How many bosons? The ground state of the Bose–Hubbard model on a square

The bonds ⟨ij⟩ are 1–2, 1–4, 2–3, 3–4. Any number N of bosons have H = −Σ t(bᵢ†bⱼ + bⱼ†bᵢ) + Σ U nᵢ(nᵢ − 1)/2 − μN. Enclose the lowest eigenvalue E₀ for
  (a) t = 1; U = 12; μ = 1
  (b) t = 1; U = 16; μ = 3

Bounds are rounded outwards (lower ones down, upper ones up). Percentages come from the rounded numbers as printed.

(a) For positive ψ and no positive off-diagonal element, the least ratio Hψ/ψ is a lower bound (Barta). For one boson, the hopping maps (1, 1, 1, 1) to (−2, −2, −2, −2), so it gives each boson at least −2. The energy is thus at least −3N plus 12 times the number of pairs that share a site when the bosons are spread evenly. For N = 0, 1, 2, … that is 0, −3, −6, −9, −12, −3, 6, 15, and this convex bound rises from there. Within each sector below, H is written without −μN, and E(N) is its lowest level.

Take N = 4. Use the symmetric wavefunction ψ of the N positions, labelled by the sites' occupations. A hop from a site with n bosons then carries a factor n. No off-diagonal element is positive, so by Perron–Frobenius some ground state is nonnegative and has every symmetry. Up to the site permutations (1 2 3 4) and (1 3), the amplitudes (with their weights) are ψ₁ on 4000 (4), ψ₂ on 3100 (32), ψ₃ on 3010 (16), ψ₄ on 2200 (24), ψ₅ on 2110 (96), ψ₆ on 2101 (48), ψ₇ on 2020 (12), ψ₈ on 1111 (24). The weight w counts the configurations that share an amplitude, times N!/Π nᵢ!. H is symmetric for the squared norm Σ wψ², and ⟨H⟩ = Σ wψ(Hψ)/Σ wψ². On the amplitudes, H acts as
  (Hψ)₁ = 72ψ₁ − 8ψ₂
  (Hψ)₂ = −ψ₁ + 36ψ₂ − ψ₃ − 3ψ₄ − 3ψ₆
  (Hψ)₃ = −2ψ₂ + 36ψ₃ − 6ψ₅
  (Hψ)₄ = −4ψ₂ + 24ψ₄ − 4ψ₅
  (Hψ)₅ = −ψ₃ − ψ₄ + 12ψ₅ − 3ψ₆ − ψ₇ − 2ψ₈
  (Hψ)₆ = −2ψ₂ − 6ψ₅ + 12ψ₆
  (Hψ)₇ = −8ψ₅ + 24ψ₇
  (Hψ)₈ = −8ψ₅
ψ = (1, 1, 1, 1, 5, 3, 2, 27) gives Hψ = (64, 22, 4, 0, −7, 4, 8, −40), with ratios of about 64, 22, 4, 0, −1.4, 1.33, 4, −1.48. The least gives E(4) ≥ −40/27 ≥ −1.4815, and ⟨H⟩ = (256 + 704 + 64 − 3360 + 576 + 192 − 25920)/(4 + 32 + 16 + 24 + 2400 + 432 + 48 + 17496) = −6872/5113 ≤ −1.3440. With μ that is [−5.4815, −5.3440].

Take N = 3. The amplitudes (with their weights) are ψ₁ on 3000 (4), ψ₂ on 2100 (24), ψ₃ on 2010 (12), ψ₄ on 1110 (24). Now
  (Hψ)₁ = 36ψ₁ − 6ψ₂
  (Hψ)₂ = −ψ₁ + 10ψ₂ − ψ₃ − 2ψ₄
  (Hψ)₃ = −2ψ₂ + 12ψ₃ − 4ψ₄
  (Hψ)₄ = −2ψ₂ − 2ψ₃ − 2ψ₄
ψ = (1, 5, 8, 27) gives Hψ = (6, −13, −22, −80), with ratios of about 6, −2.6, −2.75, −2.96. The least gives E(3) ≥ −80/27 ≥ −2.9630, and ⟨H⟩ = (24 − 1560 − 2112 − 51840)/(4 + 600 + 768 + 17496) ≤ −2.9408. With μ that is [−5.9630, −5.9408].

Take N = 2. The amplitudes (with their weights) are ψ₁ on 2000 (4), ψ₂ on 1100 (8), ψ₃ on 1010 (4). Now
  (Hψ)₁ = 12ψ₁ − 4ψ₂
  (Hψ)₂ = −2ψ₁ − 2ψ₃
  (Hψ)₃ = −4ψ₂
ψ = (7, 25, 32) gives Hψ = (−16, −78, −100), with ratios of about −2.29, −3.12, −3.125. The least gives E(2) ≥ −25/8 = −3.125, and ⟨H⟩ = (−448 − 15600 − 12800)/(196 + 5000 + 4096) = −7212/2323 ≤ −3.1046. With μ that is [−5.125, −5.1046].

Every untreated N is above −5.9408 by the first list. Comparing the intervals, the ground state has N = 3.

Hence −5.9630 ≤ E₀ ≤ −5.9408, a gap of 0.37% of the trial energy's depth below the vacuum (at 0). Numerically (uncertified) E₀ ≈ −5.9418, so the lower bound has 95% of the slack.

(b) For one boson, the hopping maps (1, 1, 1, 1) to (−2, −2, −2, −2), so it gives each boson at least −2. The energy is thus at least −5N plus 16 times the number of pairs that share a site when the bosons are spread evenly. For N = 0, 1, 2, … that is 0, −5, −10, −15, −20, −9, 2, 13, and this convex bound rises from there.

Take N = 4. Up to the site permutations (1 2 3 4) and (1 3), the amplitudes (with their weights) are ψ₁ on 4000 (4), ψ₂ on 3100 (32), ψ₃ on 3010 (16), ψ₄ on 2200 (24), ψ₅ on 2110 (96), ψ₆ on 2101 (48), ψ₇ on 2020 (12), ψ₈ on 1111 (24). Now
  (Hψ)₁ = 96ψ₁ − 8ψ₂
  (Hψ)₂ = −ψ₁ + 48ψ₂ − ψ₃ − 3ψ₄ − 3ψ₆
  (Hψ)₃ = −2ψ₂ + 48ψ₃ − 6ψ₅
  (Hψ)₄ = −4ψ₂ + 32ψ₄ − 4ψ₅
  (Hψ)₅ = −ψ₃ − ψ₄ + 16ψ₅ − 3ψ₆ − ψ₇ − 2ψ₈
  (Hψ)₆ = −2ψ₂ − 6ψ₅ + 16ψ₆
  (Hψ)₇ = −8ψ₅ + 32ψ₇
  (Hψ)₈ = −8ψ₅
ψ = (1, 1, 1, 1, 5, 2, 2, 37) gives Hψ = (88, 37, 16, 8, −4, 0, 24, −40), with ratios of about 88, 37, 16, 8, −0.8, 0, 12, −1.08. The least gives E(4) ≥ −40/37 ≥ −1.0811, and ⟨H⟩ = (352 + 1184 + 256 + 192 − 1920 + 576 − 35520)/(4 + 32 + 16 + 24 + 2400 + 192 + 48 + 32856) = −8720/8893 ≤ −0.9805. With μ that is [−13.0811, −12.9805].

Take N = 3. The amplitudes (with their weights) are ψ₁ on 3000 (4), ψ₂ on 2100 (24), ψ₃ on 2010 (12), ψ₄ on 1110 (24). Now
  (Hψ)₁ = 48ψ₁ − 6ψ₂
  (Hψ)₂ = −ψ₁ + 14ψ₂ − ψ₃ − 2ψ₄
  (Hψ)₃ = −2ψ₂ + 16ψ₃ − 4ψ₄
  (Hψ)₄ = −2ψ₂ − 2ψ₃ − 2ψ₄
ψ = (1, 5, 8, 35) gives Hψ = (18, −9, −22, −96), with ratios of about 18, −1.8, −2.75, −2.74. The least gives E(3) ≥ −11/4 = −2.75, and ⟨H⟩ = (72 − 1080 − 2112 − 80640)/(4 + 600 + 768 + 29400) ≤ −2.7219. With μ that is [−11.75, −11.7219].

Every untreated N is above −12.9805 by the first list. Comparing the intervals, the ground state has N = 4.

Hence −13.0811 ≤ E₀ ≤ −12.9805, a gap of 0.78% of the trial energy's depth below the vacuum (at 0). Numerically E₀ ≈ −13.0339, so the upper bound has 53% of the slack.